Choosing moments to bound the energy of a C₁₁H₁₁ anion with one square in the Pariser–Parr–Pople model

The neutral parent is C₁₁H₁₁, with the SMILES [CH2]C(=C)C(C=C)=CC1=CC=C1. Its 11 carbons, numbered in that order, have one π orbital each, and the 11 bonds are 1–2–3, 4–5–6, 7–8–9–10–11, 2–4, 4–7 and 8–11. The Hamiltonian is H = −t Σ hᵢⱼ + U Σ nᵢ↑nᵢ↓ + Σ Vᵢⱼ(nᵢ − 1)(nⱼ − 1), where hᵢⱼ = Σσ (c†ᵢσ cⱼσ + h.c.) hops along a bond. Here t = 2.4 eV and U = 11.13 eV. The geometry is idealized as flat, with bonds of 1.4 Å, regular rings, radial bonds from the rings and 120° angles in the chains; 1–2–4–5, 7–4–5–6, 2–4–7–8 and 4–7–8–11 are trans. The last sum has each pair of atoms once. At r Å apart, Vᵢⱼ is the Mataga–Nishimoto form U/(1 + Ur/14.4) rounded to 0.01 eV, which at the shortest distances gives 5.35 eV at 1.40 Å, 4.40 eV at 1.98 Å and 3.87 eV at 2.425 Å.

E₀ is the lowest energy of this finite lattice model with 12 π electrons. Which of 11 families of constraints raise a lower bound on it most cheaply?

Bounds are rounded outwards (lower ones down, upper ones up). Unless stated otherwise, gaps and percentages come from the printed numbers.

The Hückel levels are ±5.424, ±4.671, ±2.914, ±1.907 and 0 (three times) eV, so 12 free electrons leave an open shell, with four in the three orbitals at 0 eV, at a total of −29.83 eV. With the interaction, the best determinant found, with Sᶻ = 1, gives E₀ ≤ −7.752 eV, and a Lanczos vector of spin 1 over 213,444 determinants gives E₀ ≤ −9.575 eV. Their difference, 1.823 eV, serves as the correlation energy.

A ground state makes the matrix ⟨A†B⟩ positive semidefinite for A, B in any list of operators, and has ⟨A†(Σnᵢ − 12)⟩ = 0, so the least ⟨H⟩ under these conditions is a lower bound. The first list has 1, cᵢσ, nᵢ, nᵢ↑nᵢ↓, cᵢ↑cᵢ↓, the spins Sᵢ and their adjoints. Averaging over spin rotations leaves 407 unknown moments, and the bound is −19.858 eV. No state has the optimal moments found. They make atom 5 empty, single and double with probabilities p₀ = 0.000, p₁ = 0.942 and p₂ = 0.058, for which Cauchy–Schwarz limits √(⟨h₄₅⟩² + ⟨h₅₆⟩²) to √(8p₁)(√p₀ + √p₂) = 0.66, yet they have √(1.001² + 1.665²) = 1.94.

At atom 2 the equations of motion are
  [c₂↑, H] = −2.4c₁↑ − 2.4c₃↑ − 2.4c₄↑ + 11.13n₂↓c₂↑ + φc₂↑,
  [n₂↓c₂↑, H] = 11.13n₂↓c₂↑ + φn₂↓c₂↑ − 2.4(n₂↓c₁↑ − S⁻₂c₁↓ + c†₁↓c₂↑c₂↓) − 2.4(n₂↓c₃↑ − S⁻₂c₃↓ + c†₃↓c₂↑c₂↓) − 2.4(n₂↓c₄↑ − S⁻₂c₄↓ + c†₄↓c₂↑c₂↓),
where φ = 5.35(n₁ − 1) + 5.35(n₃ − 1) + 5.35(n₄ − 1) + 3.87(n₅ − 1) + … is the potential of the other atoms.
They suggest some of these 11 candidates, each taken together with adjoints, spin-rotated images and i ↔ j:
- Hubbard operators: nᵢ↓cᵢ↑ on the 11 atoms
- bond hops: c†ᵢσ cⱼσ′ on the 11 bonds
- bond pairs: cᵢσ cⱼσ′ on the 11 bonds
- spin-dressed electrons: Sᶻᵢcⱼ↑ + S⁻ᵢcⱼ↓ on the 11 bonds
- pair-dressed holes: c†ⱼ↓cᵢ↑cᵢ↓ on the 11 bonds
- electron triples: cᵢ↑cᵢ↓cⱼ↑ on the 11 bonds
- spin twists: Sᵢ×Sⱼ on the 11 bonds
- distant spin dressings: Sᶻᵢcₖ↑ + S⁻ᵢcₖ↓ on the 12 pairs i, k two bonds apart
- distant pair dressings: c†ₖ↓cᵢ↑cᵢ↓ on the 12 pairs i, k two bonds apart
- two-site density matrices: ρ ⪰ 0 on the 11 bonds
- three-site density matrices: ρ ⪰ 0 on the 14 connected triples

Each round tries every candidate left. The table gives the share of the remaining gap that it closes, and in brackets the moments that it adds. Of those that close at least 2% and a third of the round's largest share, the best per added moment is kept. A row ends when its family is kept. We stop after six rounds. Figures for sets whose bounds aren't printed use unrounded values.

candidate | round 1 | round 2 | round 3 | round 4 | round 5 | round 6
Hubbard operators | 58% (165) | 51% (132)
bond hops | 63% (523) | 50% (501) | 25% (501)
bond pairs | 31% (231) | 11% (209) | 0% (209) | 3% (177) | 11% (177) | 2% (149)
spin-dressed electrons | 0% (437) | 27% (404) | 26% (602) | 37% (560)
pair-dressed holes | 35% (412) | 16% (390) | 2% (588) | 4% (560) | 12% (898) | 15% (772)
electron triples | <0.1% (284) | 1% (262) | 0% (262) | 4% (248) | 6% (234) | 2% (164)
spin twists | 0% (55) | 8% (55) | 2% (55) | 4% (165) | 1% (137) | 0.1% (123)
distant spin dressings | 0% (497) | 5% (497) | 25% (659) | 33% (608) | 24% (1001) | 21% (973)
distant pair dressings | 1% (466) | 1% (466) | 11% (658) | 14% (658) | 11% (1046) | 12% (962)
two-site density matrices | 30% (33)
three-site density matrices | 56% (1021) | 38% (988) | 39% (952) | 43% (826) | 36% (714)

round | added | moments | largest block | seconds for the kept set | E₀ ≥ | gap/correlation energy
1 | two-site density matrices | 440 | 22 | 0.3 | −16.813 | 397%
2 | Hubbard operators | 572 | 22 | 0.3 | −13.147 | 196%
3 | bond hops | 1073 | 44 | 1.4 | −12.240 | 146%
4 | spin-dressed electrons | 1633 | 44 | 2.7 | −11.259 | 92%
5 | three-site density matrices | 2347 | 44 | 7.5 | −10.657 | 59%
6 | distant spin dressings | 3320 | 68 | 16 | −10.429 | 47%

The spin-dressed electrons work together with the two-site density matrices: they raise the bound by under 0.001 eV in round 1, but by 1.983 eV in round 2. Once the two-site density matrices are in, the gain from bond pairs falls from 3.192 eV to 0.770 eV. Leaving one family out of the final set multiplies its gap by 1.00 (two-site density matrices), 1.56 (Hubbard operators), 1.80 (bond hops), 1.47 (spin-dressed electrons), 1.50 (three-site density matrices) and 1.27 (distant spin dressings).

Here are some uncertified moments of the optima found, beside the trial state's. Spin correlations are left out where the energy needn't fix them yet.

moment | round 1 | round 2 | round 6 | trial state
⟨n₁⟩ | 1.156 | 1.099 | 1.097 | 1.075
⟨n₂⟩ | 1.012 | 1.073 | 1.034 | 1.016
⟨n₃⟩ | 1.203 | 1.112 | 1.095 | 1.066
⟨n₄⟩ | 1.089 | 1.096 | 1.134 | 1.214
⟨n₅⟩ | 1.015 | 1.039 | 1.037 | 1.028
⟨n₆⟩ | 1.094 | 1.109 | 1.129 | 1.159
⟨n₇⟩ | 1.020 | 1.087 | 1.078 | 1.060
⟨n₁↑n₁↓⟩ | 0.176 | 0.145 | 0.151 | 0.135
⟨n₂↑n₂↓⟩ | 0.106 | 0.227 | 0.200 | 0.190
⟨n₃↑n₃↓⟩ | 0.223 | 0.160 | 0.151 | 0.128
⟨n₄↑n₄↓⟩ | 0.113 | 0.224 | 0.258 | 0.321
⟨n₅↑n₅↓⟩ | 0.103 | 0.186 | 0.180 | 0.182
⟨n₆↑n₆↓⟩ | 0.148 | 0.178 | 0.199 | 0.227
⟨n₇↑n₇↓⟩ | 0.081 | 0.207 | 0.202 | 0.213
⟨h₁₂⟩ | 1.244 | 1.202 | 1.106 | 1.121
⟨h₂₃⟩ | 1.247 | 1.221 | 1.113 | 1.112
⟨h₂₄⟩ | 0.892 | 0.814 | 0.880 | 0.807
⟨h₄₅⟩ | 1.215 | 1.019 | 0.948 | 0.887
⟨h₄₇⟩ | 1.122 | 1.128 | 1.087 | 1.122
⟨h₅₆⟩ | 1.406 | 1.483 | 1.452 | 1.531
⟨h₇₈⟩ | 1.212 | 1.197 | 1.187 | 1.241
⟨S₁·S₂⟩ | – | – | −0.238 | −0.256
⟨S₂·S₃⟩ | – | – | −0.239 | −0.254
⟨S₂·S₄⟩ | – | – | −0.112 | −0.088
⟨S₄·S₅⟩ | – | – | −0.153 | −0.108
⟨S₄·S₇⟩ | – | – | −0.216 | −0.173
⟨S₅·S₆⟩ | – | – | −0.395 | −0.415

With the multipliers checked in interval arithmetic, the families kept give −10.429 ≤ E₀ ≤ −9.575 eV. For the plain Hubbard model on the same graph, in units of t, here is the bracket with the first list and Hubbard operators, and the share of it that one more family closes.

model | Hubbard, U = 1t | Hubbard, U = 2t | Hubbard, U = 4t
E₀ ≤ | −9.574 | −7.091 | −3.044
E₀ ≥ | −10.006 | −7.906 | −4.414
bond hops | 4% | 5% | 5%
bond pairs | 0% | 0% | 0%
spin-dressed electrons | 59% | 54% | 51%
pair-dressed holes | 7% | 5% | 3%
electron triples | 0% | 0% | 0%
spin twists | 0% | 0% | 0%
distant spin dressings | 62% | 56% | 45%
distant pair dressings | 24% | 16% | 9%
two-site density matrices | 2% | 1% | 5%
three-site density matrices | 54% | 53% | 53%